Barta bounds for the 2pπ level of SN²²⁺ at R = 0.2

An electron in ℝ³ has H = −½Δ − 16/r_A − 7/r_B in atomic units, with A and B fixed 0.2 apart. With ξ = (r_A+r_B)/0.2 and η = (r_B−r_A)/0.2, 2pπ is ρe^(iφ)f(ξ)g(η), in cylindrical ρ and φ, where f has no node and g has no node. We enclose its energy E without any integral.

Bounds are rounded outwards (lower ones down, upper ones up). Gaps come from the printed bounds.

The atomic ψ = ρe^(iφ)exp(−8r_A) has Hψ/ψ = −32 − 7/r_B, which has no floor. With both cusps, ρe^(iφ)exp(−8r_A − (7/2)r_B) has Hψ/ψ = −305/8 − 28cos θ, where AB subtends θ at the electron, so −529/8 ≤ E ≤ −81/8.

For E = −50p², 2r_Ar_B(H−E) acts on fg as the sum of
X = −(ξ²−1)∂² − 4ξ∂ + p²(ξ²−1) − 4.6ξ and Y = −(1−η²)∂² + 4η∂ + p²(1−η²) − 1.8η.
X's lowest eigenvalue α and Y's lowest β grow with p and cancel at 2pπ, so α + β ≥ 0 at some p proves E ≥ −50p². By Barta's inequality they lie within the ranges of Xf/f and Yg/g for positive trial functions.

From below, take p = 1.068, t = (ξ−1)/(ξ+1) in [0,1), and f = (ξ+1)^(0.154) e^(−1.068ξ)h(t). Then Xf/f has the term (2.136×2.154 − 4.6)ξ ≥ 0.000944, and the rest is −0.6369 − 0.1777t − [t(1−t)²h″ + (2 − 5.964t − 0.308t²)h′]/h. Put h = exp(∫v dt) with v = 0.029. That makes the rest
−0.6949 − 0.0056t + 0.0106t² − 0.0008t³,
whose turning and end values are −0.6949 at t = 0, −0.6957 at 0.27 and −0.6908 at 1. Adding the ξ term's 0.000944, α ≥ −0.695.
Put g = exp(∫v dη) with v = 0.469 + 0.194η. Then Yg/g = 1.1406 − 1.8η − 1.1406η² − (1−η²)(0.4140 + 0.1820η + 0.0376η²) + 4η(0.469 + 0.194η)
= 0.7267 − 0.1060η + 0.0117η² + 0.1820η³ + 0.0376η⁴,
whose turning and end values are 0.7000 at η = −1, 0.7622 at −0.50, 0.6988 at 0.40 and 0.8520 at 1. So β ≥ 0.698, α + β ≥ 0.003, and E ≥ −50(1.068)² ≥ −57.04. Here and below, coefficients are shown rounded, but each step and value uses the exact ones.

From above, take p = 1.0615, and f = (ξ+1)^(0.166) e^(−1.0615ξ)h(t). Then Xf/f has the term (2.123×2.166 − 4.6)ξ ≤ −0.001582, and the rest is −0.6844 − 0.1936t − [t(1−t)²h″ + (2 − 5.914t − 0.332t²)h′]/h. Put h = exp(∫v dt) with v = 0.031. That makes the rest
−0.7464 − 0.0112t + 0.0122t² − 0.001t³,
whose turning and end values are −0.7464 at t = 0, −0.7491 at 0.49 and −0.7463 at 1. Adding the ξ term's −0.001582, α ≤ −0.747.
Put g = exp(∫v dη) with v = 0.486 + 0.149η. Then Yg/g = 1.1268 − 1.8η − 1.1268η² − (1−η²)(0.3852 + 0.1448η + 0.0222η²) + 4η(0.486 + 0.149η)
= 0.7416 − 0.0008η − 0.1678η² + 0.1448η³ + 0.0222η⁴,
whose turning and end values are 0.4520 at η = −1, 0.7416 at −0.002, 0.7137 at 0.68 and 0.7400 at 1. So β ≤ 0.742, α + β ≤ −0.005, and E ≤ −50(1.0615)² ≤ −56.33.

At p = 1.068, α's floor −0.695 becomes −0.82 without the coefficient 0.029. At p = 1.068, β's floor 0.698 becomes −1.03 without the coefficient 0.469 and −0.08 without the coefficient 0.194. Without (ξ+1)^(0.154), Xf/f would fall like −0.328ξ and give no bound.

Tuning p and the polynomials in the two exponents, of the listed degrees in t and η, gives these bounds on E. It starts from a fit to the finite-difference results below. The slack is how far the floors lie under α and β at the true p.
degrees | lower | upper | gap/(−E) | slack under α, β | time
0, 0 | −100.0 | −43.4 | 100% | 0.1, 3 | 3 ms
0, 1 | −66.2 | −54.4 | 21% | 0.1, 0.7 | 30 ms
1, 2 | −56.98 | −56.42 | 0.99% | 0.0002, 0.03 | 50 ms
1, 3 | −56.685 | −56.653 | 0.056% | 0.0002, 0.0003 | 60 ms
2, 4 | −56.6818 | −56.6752 | 0.012% | <10⁻⁶, 0.0003 | 60 ms
3, 6 | −56.678887 | −56.678847 | 7.1×10⁻⁵% | <10⁻⁶, 2×10⁻⁶ | 80 ms

Finite differences, uncertified, give E ≈ −56.6789 and α = −β ≈ −0.7231. At degree 2, the best Yg/g touches its floor at −1.00 (weight 0.13) and 0.39 (weight 0.87), the weights being the Lagrange multipliers of the search for the highest floor. As a distribution these have ⟨η⟩ = 0.21 and ⟨η²⟩ = 0.26, against the true 0.19 and 0.23.